Solvable potentials from below for a quadratic-plus-quartic potential in two dimensions

(a) A particle in two dimensions has H = −∇² + V with V = r⁴/4 + 4r² (ħ²/2m = 1). E₀ < E₁ < … are its levels with angular momentum ℓ = 1. Bound the first levels from below, each by its own solvable potential, and enclose the spacing E₁ − E₀.
(b) As in (a), with ℓ = 2.

Bounds are rounded outwards (lower ones down, upper ones up). Percentages and bounds on E₁ − E₀ come from the rounded numbers as printed.

(a) Writing ψ = re^(iθ)f(r) makes f a radial function in 4 dimensions, with ∇²f = f″ + 3f′/r and weight r³.

By the min–max principle, V ≥ V₀ + C everywhere puts each level at least C above the matching level of V₀. The best V₀ can differ for each n.

Level n = 0. The harmonic potential V₀ = 289r²/64 has levels eₙ = (17/8)(4n + 4). Since
  V − V₀ + 4/15 = r⁴/4 − 33r²/64 + 4/15 = (1/4)(r² − 33/32)² + 49/61440 ≥ 0
min–max gives E₀ ≥ 17/2 − 4/15 = 247/30.

Level n = 1. The harmonic potential V₀ = 81r²/16 has levels eₙ = (9/4)(4n + 4). Since
  V − V₀ + 7/6 = r⁴/4 − 17r²/16 + 7/6 = (1/4)(r² − 17/8)² + 29/768 ≥ 0
min–max gives E₁ ≥ 18 − 7/6 = 101/6.

Level n = 2. The harmonic potential V₀ = 49r²/9 has levels eₙ = (7/3)(4n + 4). Since
  V − V₀ + 169/81 = r⁴/4 − 13r²/9 + 169/81 = (1/4)(r² − 26/9)² ≥ 0
min–max gives E₂ ≥ 28 − 169/81 = 2099/81.

Upper bounds. The eigenvalues of H on any two-dimensional subspace, its Ritz values, lie above E₀ and E₁ in turn. Take φ = e^(−9r²/8) and the orthogonal χ = (r² − 8/9)φ. Matrix elements are taken as (g, Hh) = ∫(g′h′ + Vgh). Averaging over the normalized φ², ⟨rⁿ⁺²⟩/⟨rⁿ⟩ = 2(n + 4)/9, so ⟨r²⟩ = 8/9, ⟨r⁴⟩ = 32/27, ⟨r⁶⟩ = 512/243 and ⟨r⁸⟩ = 10240/2187. Then
  (φ, Hφ) = ⟨r⁴/4 + 145r²/16⟩ = 8/27 + 145/18 = 451/54
  (φ, Hχ) = ⟨r⁶/4 + 1273r⁴/144 − 113r²/9⟩ = 128/243 + 2546/243 − 904/81 = −38/243
  (χ, Hχ) = ⟨r⁸/4 + 1241r⁶/144 − 2018r⁴/81 + 1552r²/81⟩ = 2560/2187 + 39712/2187 − 64576/2187 + 12416/729 = 14944/2187
  ‖χ‖² = ⟨r⁴ − 16r²/9 + 64/81⟩ = 32/27 − 128/81 + 64/81 = 32/81
The Ritz values solve (E − 451/54)(E − 467/27) = 361/5832, so E₀ ≤ 1385/108 − √((161/36)² + 361/5832) < 8.35 and E₁ ≤ 1385/108 + √((161/36)² + 361/5832) < 17.31.

So 8.23 ≤ E₀ ≤ 8.35 and 16.83 ≤ E₁ ≤ 17.31, which gives 8.48 ≤ E₁ − E₀ ≤ 9.08. Numerically (not certified) the levels are 8.343, 17.294 and 26.758, so the lower bounds 8.23, 16.83 and 25.91 miss by 1.3%, 5.2% and 9.5% of the first spacing.

(b) Writing ψ = r²e^(2iθ)f(r) makes f a radial function in 6 dimensions, with ∇²f = f″ + 5f′/r and weight r⁵.

Level n = 0. The harmonic potential V₀ = 169r²/36 has levels eₙ = (13/6)(4n + 6). Since
  V − V₀ + 35/72 = r⁴/4 − 25r²/36 + 35/72 = (1/4)(r² − 25/18)² + 5/1296 ≥ 0
min–max gives E₀ ≥ 13 − 35/72 = 901/72.

Level n = 1. The harmonic potential V₀ = 81r²/16 has levels eₙ = (9/4)(4n + 6). Since
  V − V₀ + 7/6 = r⁴/4 − 17r²/16 + 7/6 = (1/4)(r² − 17/8)² + 29/768 ≥ 0
min–max gives E₁ ≥ 45/2 − 7/6 = 64/3.

Level n = 2. The harmonic potential V₀ = 49r²/9 has levels eₙ = (7/3)(4n + 6). Since
  V − V₀ + 169/81 = r⁴/4 − 13r²/9 + 169/81 = (1/4)(r² − 26/9)² ≥ 0
min–max gives E₂ ≥ 98/3 − 169/81 = 2477/81.

Upper bounds. Take φ = e^(−7r²/6) and the orthogonal χ = (r² − 9/7)φ. Averaging over the normalized φ², ⟨rⁿ⁺²⟩/⟨rⁿ⟩ = 3(n + 6)/14, so ⟨r²⟩ = 9/7, ⟨r⁴⟩ = 108/49, ⟨r⁶⟩ = 1620/343 and ⟨r⁸⟩ = 29160/2401. Then
  (φ, Hφ) = ⟨r⁴/4 + 85r²/9⟩ = 27/49 + 85/7 = 622/49
  (φ, Hχ) = ⟨r⁶/4 + 2299r⁴/252 − 353r²/21⟩ = 405/343 + 6897/343 − 1059/49 = −111/343
  (χ, Hχ) = ⟨r⁸/4 + 1109r⁶/126 − 19525r⁴/588 + 1549r²/49⟩ = 7290/2401 + 99810/2401 − 175725/2401 + 13941/343 = 28962/2401
  ‖χ‖² = ⟨r⁴ − 18r²/7 + 81/49⟩ = 108/49 − 162/49 + 81/49 = 27/49
The Ritz values solve (E − 622/49)(E − 3218/147) = 1369/7203, so E₀ ≤ 2542/147 − √((676/147)² + 1369/7203) < 12.68 and E₁ ≤ 2542/147 + √((676/147)² + 1369/7203) < 21.92.

So 12.51 ≤ E₀ ≤ 12.68 and 21.33 ≤ E₁ ≤ 21.92, which gives 8.65 ≤ E₁ − E₀ ≤ 9.41. Numerically (not certified) the levels are 12.671, 21.894 and 31.596, so the lower bounds 12.51, 21.33 and 30.58 miss by 1.7%, 6.1% and 11% of the first spacing.